Lower bounds from spin-reflection positivity for a 12-site piece of the triangular lattice in the attractive Hubbard model

The sites, with one orbital each, lie on a triangular grid:

 1   2           3
   4   5   6   7   8
         9      10
          11  12

The 17 nearest-neighbour bonds are 1–2, 4–5–6–7–8, 11–12, 1–4, 2–4, 2–5, 3–7, 3–8, 5–9, 6–9, 7–10, 8–10, 9–11 and 10–12. The Hamiltonian is H = −t Σ hᵢⱼ + U Σ nᵢ↑nᵢ↓, where hᵢⱼ = Σσ (c†ᵢσ cⱼσ + h.c.) hops along a bond. Here t = 1 and U = −3, so energies are in units of t.

E(N) is the lowest energy of this finite lattice model with N electrons. We certify E(12) and its even neighbours.

Bounds are rounded outwards (lower ones down, upper ones up), unless marked ≈. Differences and percentages come from the printed numbers, and errors marked < are rounded up.

Every multiplet of 12 electrons has a state with six of each spin. Its amplitudes form a 924×924 matrix W, indexed by the up and down occupations a and b. H acts as L(W) = TW + WT + D∘W, where T is the one-body operator for six spinless fermions, ∘ multiplies entries and D(a, b) = −3a·b. So D is minus a Gram matrix.

Replacing a Hermitian W by |W| can't raise that term and changes no other, so some lowest state has W₀ ⪰ 0 (Lieb). If W ≻ 0 and L(W) ⪰ eW, then E(12) tr(W₀W) = tr(W₀L(W)) ≥ e tr(W₀W). This matrix form of Barta's bound needs only 924×924 factorizations for 853,776 amplitudes. The one-electron levels are −3.030, −2.641, −1.705, −1.229, −0.139, 0.357, 0.670, 1, 1.194, 1.456, 1.943 and 2.124. W = 1 has L(W) = 2T − 18, so the lowest six give e ≈ 2×(−8.387) − 18 = −34.774. The best determinant found gives −26.93718 and a converged Lanczos vector −28.03668. Errors below are measured from the latter, as shares of the correlation energy between the two, 1.09950.

The matrix exp(−βT) is a number-projected BCS state, and multiplying its entries by exp(−gD), a Gutzwiller factor, keeps it positive. With tr W² = 1 and δ = 10⁻⁷ added to the diagonal, the largest e and the Rayleigh quotient bracket E(12) (a dash is below −100):

β | g = 0 | g = 0.05 | g = 0.1 | g = 0.2 | g = 0.3
0.3 | [−30.1, −25.5] | [−30.5, −24.9] | [−30.9, −24.3] | [−31.6, −23.1] | [−32.3, −21.9]
0.5 | [−39, −26.9] | [−29.2, −26.7] | [−29.6, −26.3] | [−30.4, −25.2] | [−31.2, −23.8]
0.7 | [−88, −27.19] | [−35.5, −27.34] | [−28.87, −27.24] | [−29.7, −26.4] | [−30.5, −25.1]
1.5 | [–, −26.7] | [−69, −27.38] | [−37.6, −27.74] | [−29.9, −27.68] | [−29.9, −26.7]
3 | [–, −26.3] | [−80, −27.12] | [−55, −27.59] | [−49, −27.77] | [−47, −27.08]
10 | [–, −26.2] | [–, −26.9] | [–, −27.43] | [–, −27.67] | [–, −27.06]

The best lower bound here, at β = 0.7 and g = 0.1, errs by 76%, and the best upper bound, at β = 3 and g = 0.2, by 24%. The latter state's own lower bound is worse than that of W = 1. Lanczos vectors grown from W = 1 needn't be positive, so δ is tuned for their lower bounds.

steps | least eigenvalue of W | δ | E(12) ≥ | error | E(12) ≤ | error
4 | −0.02 | 0.1 | −31.20 | 288% | −26.346 | 154%
8 | −0.009 | 0.03 | −29.42 | 126% | −27.735 | 27%
12 | −0.008 | 0.1 | −31.52 | 317% | −27.964 | 6.6%
16 | −0.02 | 0.3 | −32.77 | 430% | −28.016 | 1.9%
24 | −5×10⁻⁴ | 0.003 | −29.70 | 151% | −28.0352 | 0.13%
32 | −2×10⁻⁵ | 3×10⁻⁴ | −28.97 | 85% | −28.03665 | 0.0027%
48 | 9×10⁻⁹ | 3×10⁻⁶ | −28.054 | 1.6% | −28.03668 | <0.0010%

After 115 Lanczos steps, W's eigenvalues begin 0.810, 0.244, 0.211, 0.200 and 0.165. With δ = 10⁻⁹ it proves −28.03669 ≤ E(12) ≤ −28.03668, in 8.2 s. Other sectors go the same way.

N | size of W | free electrons | E(N) ≥ | E(N) ≤ | E(N) − E(N − 2)
6 | 220 | −14.752 | −18.2318 | −18.2317 | –
8 | 495 | −17.210 | −22.6236 | −22.6235 | [−4.3919, −4.3917]
10 | 792 | −17.488 | −25.6503 | −25.6502 | [−3.0268, −3.0266]
12 | 924 | −16.774 | −28.0367 | −28.0366 | [−2.3865, −2.3863]
14 | 792 | −15.434 | −30.1033 | −30.1032 | [−2.0667, −2.0665]
16 | 495 | −13.434 | −31.7415 | −31.7414 | [−1.6383, −1.6381]

So at N = 12 the next pair costs 0.3196 to 0.3200 more than the last, against 0.626 for free electrons.